Two electrons in a triple well, in one dimension

Two electrons (ħ = m = 1) move in the continuum on the whole line, in the potential v(x) = −4/cosh²(x + 3) − 4/cosh²(x) − 4/cosh²(x − 3). They have the softened Coulomb repulsion w(r) = 1/√(r² + 0.0625). E is the lowest singlet, and E′ the lowest triplet.

Bounds, including those on v, orbital energies and Onsager's cost, are rounded outwards (lower ones down, upper ones up). Gaps come from the printed numbers.

Cutting the line at ±7 with Neumann conditions can only lower E, and v ≥ −0.006 outside. With one or two electrons out there, their repulsion dropped and the rest bounded as below, the energy is at least −2.981 − 0.006 = −2.987 or −2 × 0.006 = −0.012. So a lower bound for |x| < 7 holds on the whole line, up to −2.987.

Inside the cuts, orbitals 1 to 5 have energies of at least −2.981, −2.887, −2.851, −1.424, −1.093. Dropping w gives E ≥ −2 × 2.981 = −5.962.

Onsager: w is positive definite, so the two electrons with countercharges 0.4, 0.4 and 0.4 at −3, 0 and 3 have energy ≥ 0, self-terms included. In place of their repulsion, v gains 0.4w(|x + 3|) + 0.4w(|x|) + 0.4w(|x − 3|), at a cost of ½(2 + 0.4² + 0.4² + 0.4²)w(0) + 0.32w(3) + 0.16w(6) ≤ 5.093. The new levels inside the cuts give E ≥ −2 × 1.827 − 5.093 = −8.747, worse than dropping w.

A preliminary trial state gives E ≤ −5.62. Bazley's inequality w ≥ P[P(w + c)⁻¹P]⁻¹P − c holds for any projection P and shift c > 0. If P keeps the orbital products with energy under the cutoff −5.62 + c, all others stay at or above −5.62, and a finite matrix gives the bound. For the orbitals (1,1) alone, ⟨w⟩ ≈ 1.343 would become 1/0.3304 − 2 ≈ 1.027 at c = 2. The cutoff −3.62 keeps 13 singlets and gives −5.621. The final trial state's main configurations in the first eight orbitals have these uncertified weights.
orbitals | energy | in that matrix's lowest state | in the final trial state
(2,2) | −2 × 2.887 = −5.774 | 0.4174 | 0.4181
(1,3) | −2.981 − 2.851 = −5.832 | 0.3407 | 0.3409
(1,1) | −2 × 2.981 = −5.962 | 0.1679 | 0.1670
(3,3) | −2 × 2.851 = −5.702 | 0.0737 | 0.0737
(1,5) | −2.981 − 1.093 = −4.074 | 0.0003 | 0.0003
all others | – | under 0.0005 | under 0.0005

Rayleigh–Ritz with walls at ±7 gives upper bounds, and gaps are relative to w's effect, 0.341.
c | cutoff | Neumann states | lower | upper | gap | time
2 | −3.62 | 13 | −5.62100 | −5.62076 | 0.070% | 20 ms
5 | −0.62 | 51 | −5.620960 | −5.620945 | 0.0044% | 30 ms
10 | 4.38 | 136 | −5.6209557 | −5.6209501 | 0.0016% | 40 ms
Neumann cuts at ±4 give −5.968 inside and −4.764 outside, and walls there give −5.348. Neumann cuts at ±5 give −5.627 inside and −3.266 outside, and walls there give −5.615. Altogether −5.6209557 ≤ E ≤ −5.6209501.

The same method encloses the other state.
state | bound without w (inside the cuts) | main orbitals and weight | lower | upper | minus E
lowest triplet | −5.868 | (1,2), 62% | −5.620612 | −5.620600 | [0.0003381, 0.0003557]

Other repulsions give:
w | E | E′ − E
0.1/√(r² + 0.0625) | [−5.86909, −5.86907] | [0.03281, 0.03284]
0.25/√(r² + 0.0625) | [−5.80368, −5.80366] | [0.01114, 0.01117]
0.5/√(r² + 0.0625) | [−5.73066, −5.73064] | [0.00299, 0.00303]
1.5/√(r² + 0.0625) | [−5.52682, −5.52681] | [0.00005, 0.00008]